Nine impenetrable particles of unequal masses

Point particles of masses 1, 2, 2, 1, 1, 2, 1, 1 and 2 keep that order in a hard box of length 1. H = −Σ(1/mᵢ)∂ᵢ², and ψ vanishes at every contact, so this is a billiard in a 9-simplex. Bound its ground energy E, in units of π².

Bounds are rounded outwards (lower ones down, upper ones up). Percentages come from the printed bounds.

Equal masses m are free fermions with E = 285/m, and adding mass lowers E, so 285/2 ≤ E ≤ 285.

Let s₀, …, s₉ be the gaps. Their product φ is positive, and its local energy Hφ/φ, whose minimum is a lower bound (Barta), is 2/(s₀s₁) + 1/(s₁s₂) + 1/(s₂s₃) + 2/(s₃s₄) + 2/(s₄s₅) + 1/(s₅s₆) + 2/(s₆s₇) + 2/(s₇s₈) + 1/(s₈s₉). Apply AM–GM with the weights (8, 4, 4, 6, 6, 4, 6, 6, 6)/50. The resulting monomial is least at s = (8, 12, 8, 10, 12, 10, 10, 12, 12, 6)/100, so π²E ≥ 8×50³/(6³⁰·8³⁶·10³⁰·12⁵⁴)^(1/50), or E ≥ 132.7.

Dropping the kinetic energy of every (k + 1)-th particle turns it into a wall that may stand anywhere. A block between walls costs e/length², and by Hölder the blocks together cost at least (Σ∛e)³. Unequal blocks are triangles and tetrahedra, certified by finite elements. Their e and all cube roots are rounded down.

k | frozen particles | blocks' masses and e | cost
1 | 1, 3, 5, 7, 9 | (2) 1/2; (1) 1; (2) 1/2; (1) 1 | (0.793 + 1 + 0.793 + 1)³ ≥ 46.11
1 | 2, 4, 6, 8 | (1) 1; (2) 1/2; (1) 1; (1) 1; (2) 1/2 | (1 + 0.793 + 1 + 1 + 0.793)³ ≥ 96.44
2 | 1, 4, 7 | (2, 2) 5/2; (1, 2) 3.643; (1, 2) 3.643 | (1.357 + 1.538 + 1.538)³ ≥ 87.11
2 | 2, 5, 8 | (1) 1; (2, 1) 3.643; (2, 1) 3.643; (2) 1/2 | (1 + 1.538 + 1.538 + 0.793)³ ≥ 115.4
2 | 3, 6, 9 | (1, 2) 3.643; (1, 1) 5; (1, 1) 5 | (1.538 + 1.709 + 1.709)³ ≥ 121.7
3 | 1, 5, 9 | (2, 2, 1) 9.163; (2, 1, 1) 11.25 | (2.092 + 2.240)³ ≥ 81.29
3 | 2, 6 | (1) 1; (2, 1, 1) 11.25; (1, 1, 2) 11.25 | (1 + 2.240 + 2.240)³ ≥ 164.5
3 | 3, 7 | (1, 2) 3.643; (1, 1, 2) 11.25; (1, 2) 3.643 | (1.538 + 2.240 + 1.538)³ ≥ 150.2
3 | 4, 8 | (1, 2, 2) 9.163; (1, 2, 1) 11.72; (2) 1/2 | (2.092 + 2.271 + 0.793)³ ≥ 137.0

Each particle moves in k of its k + 1 rows, so E ≥ 46.11 + 96.44 ≥ 142.5, E ≥ (87.11 + 115.4 + 121.7)/2 ≥ 162.1 and E ≥ (81.29 + 164.5 + 150.2 + 137.0)/3 ≥ 177.6. From above, try Πsᵃ, with a power a for each gap.

gap | adjacent Σ1/m | a | Σ(1/m)/(2a − 1) | mean s
s₀ | 1 | 5/4 | 2/3 | 3.5/39 = 0.090
s₁ | 1 + 1/2 = 3/2 | 3/2 | 3/4 | 4/39 = 0.103
s₂ | 1/2 + 1/2 = 1 | 5/4 | 2/3 | 3.5/39 = 0.090
s₃ | 1/2 + 1 = 3/2 | 3/2 | 3/4 | 4/39 = 0.103
s₄ | 1 + 1 = 2 | 7/4 | 4/5 | 4.5/39 = 0.115
s₅ | 1 + 1/2 = 3/2 | 3/2 | 3/4 | 4/39 = 0.103
s₆ | 1/2 + 1 = 3/2 | 3/2 | 3/4 | 4/39 = 0.103
s₇ | 1 + 1 = 2 | 7/4 | 4/5 | 4.5/39 = 0.115
s₈ | 1 + 1/2 = 3/2 | 3/2 | 3/4 | 4/39 = 0.103
s₉ | 1/2 | 1 | 1/2 | 3/39 = 0.077

With Σ(2a + 1) = 39 and the fourth column's sum, Dirichlet's integral gives π²E ≤ 38×37×(431/60)/4. A polynomial factor improves on it:

degree | terms | E ≤ | excess over 177.6 | time
0 | 1 | 255.9 | 44% | 10 ms
1 | 10 | 255.7 | 44% | 8 ms
2 | 55 | 235.4 | 33% | 10 ms
3 | 220 | 231.1 | 30% | 0.1 s

So 177.6 ≤ E ≤ 231.1, where the lower bound is that of k = 3. The last trial state has the mean gaps (0.089, 0.102, 0.091, 0.104, 0.115, 0.104, 0.104, 0.115, 0.103, 0.073).